Bottom of the lowest band, from local energies, in a base-centred orthorhombic lattice with space group C222₁

A particle in the infinite continuum has H = −∇² + V, where

V = 6 C₁ − 6 C₂ − 6 C₃
C₁ = cos x cos y
C₂ = cos x sin y sin z
C₃ = sin x cos y cos z

The coordinates are the phases bᵢ·r of the conventional cell's reciprocal basis, so ∇² = ∂x² + 1.5∂y² + 2∂z², with energies in units of ħ²b₁²/2m. Reciprocal vectors G = (h, j, l) have integer entries with h + j even, and |G|² = h² + 1.5j² + 2l². Bound the least energy E₀, which is measured from V's mean.

Bounds are rounded outwards (lower ones down, upper ones up). Percentages come from the printed numbers.

Term by term V ≥ −(6×1 + 6×1 + 6×1) = −18, and subdividing the cell proves V ≥ v = −8.49. To improve on E₀ ≥ −8.49, write H = (∇ + ∇S)†·(∇ + ∇S) + ε, with S real and periodic. Here ε = V + ∇²S − |∇S|² is the local energy of exp(−S). The first term is nonnegative and annihilates exp(−S), so min ε ≤ E₀ ≤ max ε (Barta).

Build S from C₁, C₂ and C₃. Each symmetrized wave C below has −∇²C = tC, so its coefficient in ∇Cᵢ·∇Cⱼ is that in CᵢCⱼ times (tᵢ + tⱼ − t)/2.

wave | t | size at most
C₁ | 2.5 | 1
C₂ | 4.5 | 1
C₃ | 4.5 | 1
C₄ = cos 2x | 4 | 1
C₅ = sin 2x cos z | 6 | 1
C₆ = cos 2y | 6 | 1
C₇ = sin 2y sin z | 8 | 1
C₈ = cos 2z | 8 | 1
C₉ = cos 2x cos 2y | 10 | 1
C₁₀ = cos 2x sin 2y sin z | 12 | 1
C₁₁ = sin 2x cos 2y cos z | 12 | 1
C₁₂ = cos 2x cos 2z | 12 | 1
C₁₃ = cos 2y cos 2z | 14 | 1
C₁₄ = cos 2x cos 2y cos 2z | 18 | 1
C₁₅ = sin 2x sin 2y sin 2z | 18 | 1

C₁² = 1/4 + (1/4) C₄ + (1/4) C₆ + (1/4) C₉, so |∇C₁|² = 5/8 + (1/8) C₄ − (1/8) C₆ − (5/8) C₉
C₁C₂ = (1/4) C₇ + (1/4) C₁₀, so ∇C₁·∇C₂ = −(1/8) C₇ − (5/8) C₁₀
C₁C₃ = (1/4) C₅ + (1/4) C₁₁, so ∇C₁·∇C₃ = (1/8) C₅ − (5/8) C₁₁
C₂² = 1/8 + (1/8) C₄ − (1/8) C₆ − (1/8) C₈ − (1/8) C₉ − (1/8) C₁₂ + (1/8) C₁₃ + (1/8) C₁₄, so |∇C₂|² = 9/16 + (5/16) C₄ − (3/16) C₆ − (1/16) C₈ + (1/16) C₉ + (3/16) C₁₂ − (5/16) C₁₃ − (9/16) C₁₄
C₂C₃ = (1/8) C₁₅, so ∇C₂·∇C₃ = −(9/16) C₁₅
C₃² = 1/8 − (1/8) C₄ + (1/8) C₆ + (1/8) C₈ − (1/8) C₉ − (1/8) C₁₂ + (1/8) C₁₃ − (1/8) C₁₄, so |∇C₃|² = 9/16 − (5/16) C₄ + (3/16) C₆ + (1/16) C₈ + (1/16) C₉ + (3/16) C₁₂ − (5/16) C₁₃ + (9/16) C₁₄

For S = s₁C₁ + s₂C₂ + s₃C₃, ε has mean −0.625 s₁² − 0.5625 s₂² − 0.5625 s₃², and its terms include C₁ times 6 − 2.5 s₁, C₂ times −6 − 4.5 s₂ and C₃ times −6 − 4.5 s₃.

The coefficients 2.4, −4/3 and −4/3 would make ∇²S cancel V. Tuned for a term-by-term estimate, S = −1.3 C₂ − 1.3 C₃ gives
ε = −1.90125 + 6 C₁ − 0.15 C₂ − 0.15 C₃ − 0.21125 C₉ − 0.63375 C₁₂ + 1.05625 C₁₃ + 1.90125 C₁₅.
The waves add up to at most 10.103 in size, so E₀ ≥ −12.01, which is no better than v.

Tuned for the true minimum, S = 0.97 C₁ − 0.71 C₂ − 0.82 C₃ gives
ε = −1.24984375 + 3.575 C₁ − 2.805 C₂ − 2.31 C₃ − 0.06501875 C₄ + 0.19885 C₅ + 0.08605625 C₆ − 0.172175 C₇ − 0.01051875 C₈ + 0.51453125 C₉ − 0.860875 C₁₀ − 0.99425 C₁₁ − 0.22059375 C₁₂ + 0.36765625 C₁₃ − 0.09466875 C₁₄ + 0.654975 C₁₅.
Subdivision proves −4.59 ≤ ε ≤ 4.6 everywhere.

Since min ε is concave in S, it can be maximized numerically, and then proved by subdivision. The listed waves join S in order of their terms' sizes in the last ε above. The shortfall is measured from the upper end of −3.686 ≤ E₀ ≤ −3.685, which Ritz's method and a Schur complement give in 561 fully symmetric functions (the ground state is positive, so it has that symmetry).

waves in S | rounded coefficients of C₁, C₂, C₃ | E₀ ≥ | relative shortfall | time
C₁, C₂ and C₃ | 0.97, −0.71, −0.82 | −4.59 | 25% | 0.2 s
+ C₁₀, C₁₁ | 1.1, −0.76, −0.94 | −4.49 | 22% | 0.8 s
+ C₉, C₁₃, C₁₅ | 1.3, −0.85, −1.0 | −4.25 | 15% | 3.3 s
+ C₄, C₅, C₆, C₇, C₈, C₁₂, C₁₄ | 1.4, −0.93, −0.93 | −3.94 | 6.9% | 0.6 s
+ 15 more from the previous row's ε | 1.5, −1.0, −0.99 | −3.84 | 4.2% | 1.1 s

Second-order perturbation theory gives −6²×(1/4)/2.5 − 6²×(1/8)/4.5 − 6²×(1/8)/4.5 ≈ −5.600, which is provably too low, by about 52% of |E₀|.

Scale V by λ, and compare the first row's bound and relative shortfall with those of the Schur complement on the 5 functions of least t, which lowers λV among the rest to a floor proved afresh for each λ. Barta's bounds use the unrounded coefficients.

λ | E₀ at most | floor of λV | rounded coefficients in S | Barta | Schur
0.25 | −0.3335 | −2.13 | 0.42, −0.27, −0.30 | −0.619 (86%) | −0.3388 (1.6%)
1 | −3.685 | −8.49 | 0.97, −0.71, −0.82 | −4.59 (25%) | −5.27 (43%)
4 | −23.3 | −34 | 2.1, −1.7, −1.9 | −25.2 (8.2%) | −36.6 (57%)
16 | −112.9 | −136 | 4.2, −3.7, −3.8 | −117.1 (3.7%) | −165 (46%)

Barta's bound is the higher only at λ = 1, 4 and 16.